Stark shift of 1,1-dibromoethylene at 60 kV/cm

Treat 1,1-dibromoethylene (SMILES C=C(Br)Br) as a rigid rotor with principal axes a, b and c, ignoring nuclear spin. Its calculated dipole (B3LYP/def2-SVPD) is 1.29 D along the b axis. With no angular momentum about the field, a state is a function of the field's direction n = (x, y, z) in the frame (a, b, c). In GHz, with its rounded rotational constants, a coupling of 0.5034 per D·kV/cm and L = −i n×∇ on the unit sphere,

H = 6.01 L_x² + 1.24 L_y² + 1.03 L_z² − 39y.

Bound its lowest eigenvalue E, and how well 60 kV/cm orients the dipole. All claims are about this model, not about experiment.

Bounds, including derived ones and any figure marked "at least", are rounded outwards (lower ones down, upper ones up). Gaps and percentages come from the printed bounds.

The field term alone gives E ≥ −39. To use the kinetic energy, take Barta's bound E ≥ min Hψ/ψ with ψ = exp(k·n). The linear part of this local energy is (7.04k_y − 39)y, when k_x = k_z = 0, and the rest is −6.01(n×k)_x² − 1.24(n×k)_y² − 1.03(n×k)_z². Cancelling the linear part, with k ≈ (0, 5.54, 0), proves E ≥ −185, worse than before. The better choice k = (0, 1.6, 0) has

Hψ/ψ ≈ −27.736y − 2.637x² − 15.386z².

Add 15.39(x² + y² + z² − 1), which is zero, and complete the squares:

12.75x² + 15.39(y − 0.9011)² + 0.0044z² − 27.887.

Done in exact fractions, this gives E ≥ −27.89.

From above, k = (0, 2.3, 0) has |⟨n⟩| = coth 2|k| − 1/(2|k|) = 0.782811, with |k| = 2.30000, and energy (0.782811/2.30000)(3.52·2.3² − 39·2.3). Hence E ≤ −24.19.

For a convergent ladder, keep the spherical harmonics up to J, and within the rest replace the field term by its minimum, −39. That lowers H and leaves only shell J + 1 coupled; higher shells lie above 1.03(J + 2)(J + 3) − 39. At J = 0 the coupled levels solve E = −39²/[3(−31.96 − E)], the rest of shell 1 lies at −36.73 and −31.75, and the bound is the least of all these.

J | lower | Ritz (upper) | gap/|E| | time
0 | −44 | 0 | 177% | 6 ms
1 | −38 | −19 | 76% | 5 ms
2 | −31.2 | −23.7 | 30% | 5 ms
3 | −26.0 | −24.7 | 5.2% | 7 ms
4 | −24.926 | −24.865 | 0.25% | 7 ms
5 | −24.8883 | −24.8850 | 0.013% | 9 ms
6 | −24.88667 | −24.88652 | 0.00060% | 10 ms
7 | −24.886609 | −24.886604 | 2.0×10⁻⁵% | 10 ms
8 | −24.886607 | −24.886606 | 4.0×10⁻⁶% | 20 ms

So the exponentials miss E by 12% from below and 2.8% from above, and the ladder passes them at J = 3 and J = 3. Second-order perturbation theory, −(39²/7.04)/3 = −72.0, is too low by at least 47. Harmonic libration about the field, with quanta 8.963 and 21.65, gives half their sum less 39, or −23.69, too high by at least 1.1.

E is concave in the field, and its slope against the relative field is −39⟨cos⟩, for the angle between dipole and field. At 59.4 and 60.6 kV/cm it is at least −24.57383 and −25.19978, against at most −24.8866 midway. So (−24.57383 + 24.8866)/0.01 ≤ 39⟨cos⟩ ≤ (−24.8866 + 25.19978)/0.01, and for 1,1-dibromoethylene ⟨cos⟩ lies in [0.8019, 0.8031]. The next eigenvalue of this H, 2.27 above E without a field, lies in [−16.45467, −16.45466] by the last row's matrices, which is 8.43193 to 8.43195 above it.

Gaps and ratios use the printed bounds unless stated. Intermediate decimals and uncertified values are each rounded from full precision. The comparisons with E use the table's best bounds, which are tighter than the worked exponentials'.